3-state Potts model on the stacked honeycomb lattice, with J₁, J₂, J₃, J₃′ and J₄

The infinite stacked honeycomb lattice consists of the integer points (x, y, z) with x − y not divisible by 3, with metric R² = x² + xy + y² + 2z². Each site has one of 3 colours s, and H = Σ J δ(sᵢ, sⱼ), counting each pair once, with couplings labelled by symmetry class.

class | R² | example | pairs per site
1 | 1 | (1,0,0) to (0,1,0) | 3/2
2 | 2 | (1,0,0) to (1,0,1) | 1
3 | 3 | (0,1,0) to (1,0,1), Δz = ±1 | 3
3′ | 3 | (2,0,0) to (0,1,0), Δz = 0 | 3
4 | 4 | (−1,0,0) to (1,0,0) | 3/2

Bound the ground-state energy per site, E₀, for (J₁, J₂, J₃, J₃′, J₄) = (−3, 1, 1, 2, −1), (8, 5, 2, 3, 1) and (4, −1, 1, 1, −1).

With spatial averages P = ⟨δ(sᵢ, sⱼ)⟩, the energy per site is E = (3/2)J₁P₁ + J₂P₂ + 3J₃P₃ + 3J₃′P₃′ + (3/2)J₄P₄. An inequality that holds in every state of a small cluster can be averaged over all the cluster's symmetry images. That makes it a linear constraint on these moments in any configuration, periodic or not. Below, a, b, c, … are the values on a cluster's sites, in order, and brackets give the classes of their pairs. Each step adds a constraint that the last optimum violates, and minimizes E again. The steps were picked from a wider search, with the final certificate known.

For (−3, 1, 1, 2, −1), E = −(9/2)P₁ + P₂ + 3P₃ + 6P₃′ − (3/2)P₄. Term by term, E ≥ −6 at the moments (P₁, P₂, P₃, P₃′, P₄) = (1, 0, 0, 0, 1).
On the triangle a (1,0,0), b (2,0,0), c (0,1,0) [ab, ac in class 1; bc in 3′], weights −1, 1, 1 give ⟨Σ N²⟩ = 3 − 4P₁ + 2P₃′ ≥ 1, or L₁ = 1 − 2P₁ + P₃′ ≥ 0. Here N is the total weight of the sites of one colour, and 3 integers with a given sum have the least Σ N² when as equal as possible. It was −1 at the last optimum; now linear programming gives E ≥ −15/4 at (1/2, 0, 0, 0, 1).
On the right triangle a (−1,0,0), b (1,0,0), c (0,1,0) [bc in 1; ac in 3′; ab in 4], weights 1, −1, 1 give ⟨Σ N²⟩ = 3 − 2P₁ + 2P₃′ − 2P₄ ≥ 1, or L₂ = 1 − P₁ + P₃′ − P₄ ≥ 0. It was −1/2; now E ≥ −3 at (1/2, 0, 0, 0, 1/2).
On the regular tetrahedron a (1,−1,0), b (2,0,0), c (0,1,0), d (1,0,1) [ad, bd, cd in 3; ab, ac, bc in 3′], unit weights give ⟨Σ N²⟩ = 4 + 6P₃ + 6P₃′ ≥ 4+1+1, or L₃ = −1 + 3P₃ + 3P₃′ ≥ 0. It was −1; now E ≥ −2 at (2/3, 0, 0, 1/3, 2/3).
On a (1,0,0), b (2,0,0), c (0,1,0), d (2,1,0), e (0,2,0) [ab, ac, bd, ce in 1; ad, ae, bc, de in 3′; be, cd in 4], weights 1, −1, −1, 1, 1 give ⟨Σ N²⟩ = 5 − 8P₁ + 8P₃′ − 4P₄ ≥ 1, or L₄ = 1 − 2P₁ + 2P₃′ − P₄ ≥ 0. It was −1/3; now E ≥ −3/2 at (2/3, 0, 0, 1/3, 1/3).
The certificate is E + 3/2 = (3/4)L₁ + (3/4)L₃ + (3/2)L₄ + P₂ + (3/4)P₃, in which no term is negative. From above, a search of periodic cells suggests colour 1 where x + y + 3z ≡ 0, 1 mod 6; colour 2 for 4, 5; otherwise colour 3 (12-site cell). Per cell 12 of 18, 0 of 12, 0 of 36, 12 of 36 and 6 of 18 pairs are alike, which matches the optimum, so E₀ = −3/2.
Relative to the ordering energy (a uniformly random configuration’s energy minus this one’s), 4/3 + 3/2 = 17/6, the gap went 159%, 79%, 53%, 18%, 0, and dropping one constraint reopens it to 8.8% (L₁), 26% (L₃) or 18% (L₄). For general couplings the multipliers are (6J₄ − 3J₁)/4 on L₁, (J₁ + 4J₃′ + 2J₄)/4 on L₃, −3J₄/2 on L₄, J₂ on P₂ and (12J₃ − 3J₁ − 12J₃′ − 6J₄)/4 on P₃. Varying J₃′ alone, the proof holds for 5/4 ≤ J₃′ ≤ 9/4. Below 5/4 the structure is beaten by colour 1 where z ≡ 0 mod 2; otherwise colour 2 (4-site cell), with moments (1, 0, 0, 1, 1).

For (8, 5, 2, 3, 1), E = 12P₁ + 5P₂ + 6P₃ + 9P₃′ + (3/2)P₄. With L₁ to L₄, E ≥ 2 at (0, 0, 1/3, 0, 0).
On the centred triangle a (1,−1,0), b (1,0,0), c (2,0,0), d (0,1,0) [ab, bc, bd in 1; ac, ad, cd in 3′], unit weights give ⟨Σ N²⟩ = 4 + 6P₁ + 6P₃′ ≥ 4+1+1, or L₅ = −1 + 3P₁ + 3P₃′ ≥ 0. It was −1; now E ≥ 3 at (0, 0, 0, 1/3, 0).
On the rectangle a (1,0,0), b (0,1,0), c (1,0,1), d (0,1,1) [ab, cd in 1; ac, bd in 2; ad, bc in 3], unit weights give ⟨Σ N²⟩ = 4 + 4P₁ + 4P₂ + 4P₃ ≥ 4+1+1, or L₆ = −1 + 2P₁ + 2P₂ + 2P₃ ≥ 0. It was −1; now E ≥ 21/4 at (1/4, 0, 1/4, 1/12, 0).
On a (1,0,0), b (2,0,0), c (0,1,0), d (1,2,0) [ab, ac in 1; bc, bd, cd in 3′; ad in 4], unit weights give ⟨Σ N²⟩ = 4 + 4P₁ + 6P₃′ + 2P₄ ≥ 4+1+1, or L₇ = −1 + 2P₁ + 3P₃′ + P₄ ≥ 0. It was −1/4; now E ≥ 11/2 at (0, 1/2, 0, 1/3, 0).
On the rectangle a (0,−1,0), b (−1,0,0), c (1,0,0), d (0,1,0) [ab, cd in 1; ac, bd in 3′; ad, bc in 4], unit weights give ⟨Σ N²⟩ = 4 + 4P₁ + 4P₃′ + 4P₄ ≥ 4+1+1, or L₈ = −1 + 2P₁ + 2P₃′ + 2P₄ ≥ 0. It was −1/3; now E ≥ 67/12 at (1/6, 1/6, 1/6, 1/6, 1/6).
On a (1,−1,0), b (1,0,0), c (2,0,0), d (0,1,0), e (1,0,1) [ab, bc, bd in 1; be in 2; ae, ce, de in 3; ac, ad, cd in 3′], unit weights give ⟨Σ N²⟩ = 5 + 6P₁ + 2P₂ + 6P₃ + 6P₃′ ≥ 4+4+1, or L₉ = −2 + 3P₁ + P₂ + 3P₃ + 3P₃′ ≥ 0. It was −1/3; now E ≥ 23/4 at (1/6, 0, 1/3, 1/6, 1/6).
On the sites of L₄, unit weights give ⟨Σ N²⟩ = 5 + 8P₁ + 8P₃′ + 4P₄ ≥ 4+4+1, or L₁₀ = −1 + 2P₁ + 2P₃′ + P₄ ≥ 0. It was −1/6; now E ≥ 6 at (1/6, 0, 1/3, 1/6, 1/3).
The certificate is E − 6 = L₅ + (3/2)L₆ + L₉ + (3/2)L₁₀ + P₂. Take colour 1 where 7x + 2y + 9z ≡ 1, 2, 4, 5 mod 18; colour 2 for 7, 8, 10, 11; otherwise colour 3 (12-site cell). Per cell 3 of 18, 0 of 12, 12 of 36, 6 of 36 and 6 of 18 pairs are alike, which matches the optimum, so E₀ = 6.
Relative to the ordering energy, 67/6 − 6 = 31/6, the gap went 77%, 58%, 15%, 9.7%, 8.1%, 4.8%, 0, and dropping one constraint reopens it to 9.7% (L₅), 9.7% (L₆), 4.8% (L₉) or 4.8% (L₁₀). The simpler choice of colour 1 where x − y + 3z ≡ 1, 5 mod 9; colour 2 for 4, 8; otherwise colour 3 (6-site cell) has moments (0, 0, 1/2, 1/3, 1/3), so the certificate's nonzero term is L₉ = 1/2, and it lies 1/2 above the lower bound.

For (4, −1, 1, 1, −1), E = 6P₁ − P₂ + 3P₃ + 3P₃′ − (3/2)P₄. With L₁ to L₁₀, E ≥ −3/2 at (0, 1, 0, 1/3, 1).
On the sites of L₂, weights −1, 1, 1 give ⟨Σ N²⟩ = 3 + 2P₁ − 2P₃′ − 2P₄ ≥ 1, or L₁₁ = 1 + P₁ − P₃′ − P₄ ≥ 0. It was −1/3; now E ≥ −1 at (0, 1, 0, 1/3, 2/3).
The certificate is E + 1 = L₃ + (1/2)L₅ + (3/2)L₁₁ + 3P₁ + (1 − P₂). Take colour 1 at (0,−1,0), (2,0,0), (4,0,0), (0,1,0), (5,1,0), (1,2,0); colour 2 at (−1,0,0), (1,0,0), (2,1,0), (0,2,0), (0,4,0), (1,5,0); otherwise colour 3, with periods (0,0,1), (3,3,0), (−3,6,0) (18-site cell). Per cell 0 of 27, 18 of 18, 0 of 54, 18 of 54 and 18 of 27 pairs are alike, which matches the optimum, so E₀ = −1.
Relative to the ordering energy, 19/6 + 1 = 25/6, the gap went 12%, 0, and dropping one constraint reopens it to 12% (L₅) or 12% (L₁₁). Dropping just L₃ costs nothing. For general couplings the multipliers are J₃ on L₃, (2J₃′ − 2J₃ − J₄)/2 on L₅, −3J₄/2 on L₁₁, (3J₁ + 6J₃ − 6J₃′ + 6J₄)/2 on P₁ and −J₂ on (1 − P₂). Varying J₂ alone, the proof holds for J₂ ≤ 0.

The searches whose results were kept took 0.5 s.